A sum of squares for a cluster–Ising model on an open chain of three sites

Each site has a spin ½ with Pauli matrices X, Y, Z, and a string is a product of these. Enclose the lowest eigenvalue E₀ of
  (a) H = −X₁Z₂ − 2Z₁X₂Z₃ − Z₂X₃ − 3Z₁Z₂ − 3Z₂Z₃
  (b) H = −3X₁Z₂ − 4Z₁X₂Z₃ − 3Z₂X₃ + Z₁Z₂ + Z₂Z₃
  (c) H = −X₁Z₂ − Z₁X₂Z₃ − Z₂X₃ + 2X₁X₂ + 2X₂X₃
  (d) H = −3X₁Z₂ − Z₁X₂Z₃ − 3Z₂X₃ − 2Z₁Z₂ − 2Z₂Z₃

Bounds are rounded outwards (lower ones down, upper ones up). Percentages come from the rounded numbers as printed.

(a) Giving each term its own lowest eigenvalue, E₀ ≥ −10. The aim is to write the energy as a constant plus squares A†A, whose means cannot be negative. H is unchanged by the site permutation (1 3). Average the ground state over the group that this generates, and write ≃ between operators that then have equal means. Then H ≃ −2X₁Z₂ − 2Z₁X₂Z₃ − 6Z₁Z₂. In A†A, two strings with real coefficients leave a cross term only if they commute, and a relative factor i reverses that. Take
  A₁ = 3X₁ − 10Z₂ + 9Z₁ + 3iZ₁Y₂Z₃ − iZ₁X₂Y₃
    A₁†A₁ = 200 − 60X₁Z₂ + 18Y₁Y₂Z₃ − 6Y₁X₂Y₃ − 180Z₁Z₂ − 60Z₁X₂Z₃ − 20Z₁Y₂Y₃ + 6Z₂X₃ ≃ 200 − 54X₁Z₂ − 2Y₁Y₂Z₃ − 6Y₁X₂Y₃ − 180Z₁Z₂ − 60Z₁X₂Z₃
Let W = A₁†A₁, and compare it with the energy term by term:
operator | coefficient in W | in 30H
X₁Z₂ | −54 | −60
Z₁X₂Z₃ | −60 | −60
Z₁Z₂ | −180 | −180
Y₁Y₂Z₃ | −2 | 0
Y₁X₂Y₃ | −6 | 0
1 | 200 | 0
So 30H ≃ W − 200 − 6X₁Z₂ + 2Y₁Y₂Z₃ + 6Y₁X₂Y₃. As ⟨W⟩ ≥ 0 and no string's mean exceeds 1 in size, E₀ ≥ (−200 − 6 − 2 − 6)/30 = −107/15 ≥ −7.1334.

For an upper bound, take the state (unnormalized, with Z = 1 on ↑):
  5|↑↑↑⟩ + |↑↑↓⟩ + |↑↓↑⟩ − |↑↓↓⟩ + |↓↑↑⟩ + |↓↑↓⟩ − |↓↓↑⟩ + 5|↓↓↓⟩ on sites 1, 2 and 3, with ⟨X₁Z₂⟩ = ⟨Z₂X₃⟩ = ⟨Z₁X₂Z₃⟩ = 3/7, ⟨Z₁Z₂⟩ = ⟨Z₂Z₃⟩ = 6/7
This gives ⟨H⟩ = −3/7 − 2·(3/7) − 3/7 − 3·(6/7) − 3·(6/7) = −48/7 ≤ −6.8571.

Hence −7.1334 ≤ E₀ ≤ −6.8571, a gap of 4.0% of the trial energy's depth below the spectrum's mean (at 0). Numerically (uncertified) E₀ ≈ −6.8761, so the lower bound has 93% of the slack.

(b) Term by term, E₀ ≥ −12. Average as before. Then H ≃ −6X₁Z₂ − 4Z₁X₂Z₃ + 2Z₁Z₂. Take
  A₁ = 6 − 3X₁Z₂ − 2Z₁X₂Z₃ + Z₁Z₂ − Z₁Y₂Y₃
    A₁² = 51 − 36X₁Z₂ − 24Z₁X₂Z₃ + 12Z₁Z₂ − 12Z₁Y₂Y₃ + 12Y₁Y₂Z₃ − 6Y₁X₂Y₃ + 4Z₂X₃ ≃ 51 − 32X₁Z₂ − 24Z₁X₂Z₃ + 12Z₁Z₂ − 6Y₁X₂Y₃
Let W = A₁²:
operator | in W | in 6H
X₁Z₂ | −32 | −36
Z₁X₂Z₃ | −24 | −24
Z₁Z₂ | 12 | 12
Y₁X₂Y₃ | −6 | 0
1 | 51 | 0
So 6H ≃ W − 51 − 4X₁Z₂ + 6Y₁X₂Y₃. Thus E₀ ≥ (−51 − 4 − 6)/6 = −61/6 ≥ −10.1667.

For an upper bound, take the state:
  5|↑↑↑⟩ + 6|↑↑↓⟩ + 7|↑↓↑⟩ − 6|↑↓↓⟩ + 6|↓↑↑⟩ + 7|↓↑↓⟩ − 6|↓↓↑⟩ + 5|↓↓↓⟩ on sites 1, 2 and 3, with ⟨X₁Z₂⟩ = ⟨Z₂X₃⟩ = 72/73, ⟨Z₁Z₂⟩ = ⟨Z₂Z₃⟩ = −12/73, ⟨Z₁X₂Z₃⟩ = 71/73
This gives ⟨H⟩ = −3·(72/73) − 4·(71/73) − 3·(72/73) − 12/73 − 12/73 = −740/73 ≤ −10.1369.

Hence −10.1667 ≤ E₀ ≤ −10.1369, a gap of 0.29% of the trial energy's depth below the spectrum's mean (at 0). Numerically E₀ ≈ −10.1431, so the lower bound has 79% of the slack.

(c) Term by term, E₀ ≥ −7. Average as before. Then H ≃ −2X₁Z₂ − Z₁X₂Z₃ + 4X₁X₂. Take
  A₁ = 1 − 5Z₁X₂Z₃ − 4iY₁Z₃ + 2Z₁Y₂Y₃
    A₁†A₁ = 46 − 10Z₁X₂Z₃ + 4Z₁Y₂Y₃ + 40X₁X₂ − 20Z₂X₃ ≃ 46 − 10Z₁X₂Z₃ + 4Y₁Y₂Z₃ + 40X₁X₂ − 20X₁Z₂
Let W = A₁†A₁:
operator | in W | in 10H
X₁Z₂ | −20 | −20
Z₁X₂Z₃ | −10 | −10
X₁X₂ | 40 | 40
Y₁Y₂Z₃ | 4 | 0
1 | 46 | 0
So 10H ≃ W − 46 − 4Y₁Y₂Z₃. Thus E₀ ≥ (−46 − 4)/10 = −5.

For an upper bound, take the state:
  3|↑↑↑⟩ + |↑↑↓⟩ + |↑↓↑⟩ − 3|↑↓↓⟩ + |↓↑↑⟩ + 3|↓↑↓⟩ − 3|↓↓↑⟩ + |↓↓↓⟩ on sites 1, 2 and 3, with ⟨X₁X₂⟩ = ⟨X₂X₃⟩ = −4/5, ⟨X₁Z₂⟩ = ⟨Z₂X₃⟩ = ⟨Z₁X₂Z₃⟩ = 3/5
This gives ⟨H⟩ = −3/5 − 3/5 − 3/5 + 2·(−4/5) + 2·(−4/5) = −5. The bounds meet, so E₀ = −5.

(d) Term by term, E₀ ≥ −11. Average as before. Then H ≃ −6X₁Z₂ − Z₁X₂Z₃ − 4Z₁Z₂. Take
  A₁ = 6X₁ − 8Z₂ + 4Z₁ + iZ₁Y₂Z₃
    A₁†A₁ = 117 − 96X₁Z₂ + 12Y₁Y₂Z₃ − 64Z₁Z₂ − 16Z₁X₂Z₃
Let W = A₁†A₁:
operator | in W | in 16H
X₁Z₂ | −96 | −96
Z₁X₂Z₃ | −16 | −16
Z₁Z₂ | −64 | −64
Y₁Y₂Z₃ | 12 | 0
1 | 117 | 0
So 16H ≃ W − 117 − 12Y₁Y₂Z₃. Thus E₀ ≥ (−117 − 12)/16 = −129/16 = −8.0625.

For an upper bound, take the state:
  5|↑↑↑⟩ + 3|↑↑↓⟩ + 2|↑↓↑⟩ − 3|↑↓↓⟩ + 3|↓↑↑⟩ + 2|↓↑↓⟩ − 3|↓↓↑⟩ + 5|↓↓↓⟩ on sites 1, 2 and 3, with ⟨X₁Z₂⟩ = ⟨Z₂X₃⟩ = 42/47, ⟨Z₁Z₂⟩ = ⟨Z₂Z₃⟩ = 21/47, ⟨Z₁X₂Z₃⟩ = 38/47
This gives ⟨H⟩ = −3·(42/47) − 38/47 − 3·(42/47) − 2·(21/47) − 2·(21/47) = −374/47 ≤ −7.9574.

Hence −8.0625 ≤ E₀ ≤ −7.9574, a gap of 1.3% of the trial energy's depth below the spectrum's mean (at 0). Numerically E₀ ≈ −7.9590, so the lower bound has 98% of the slack.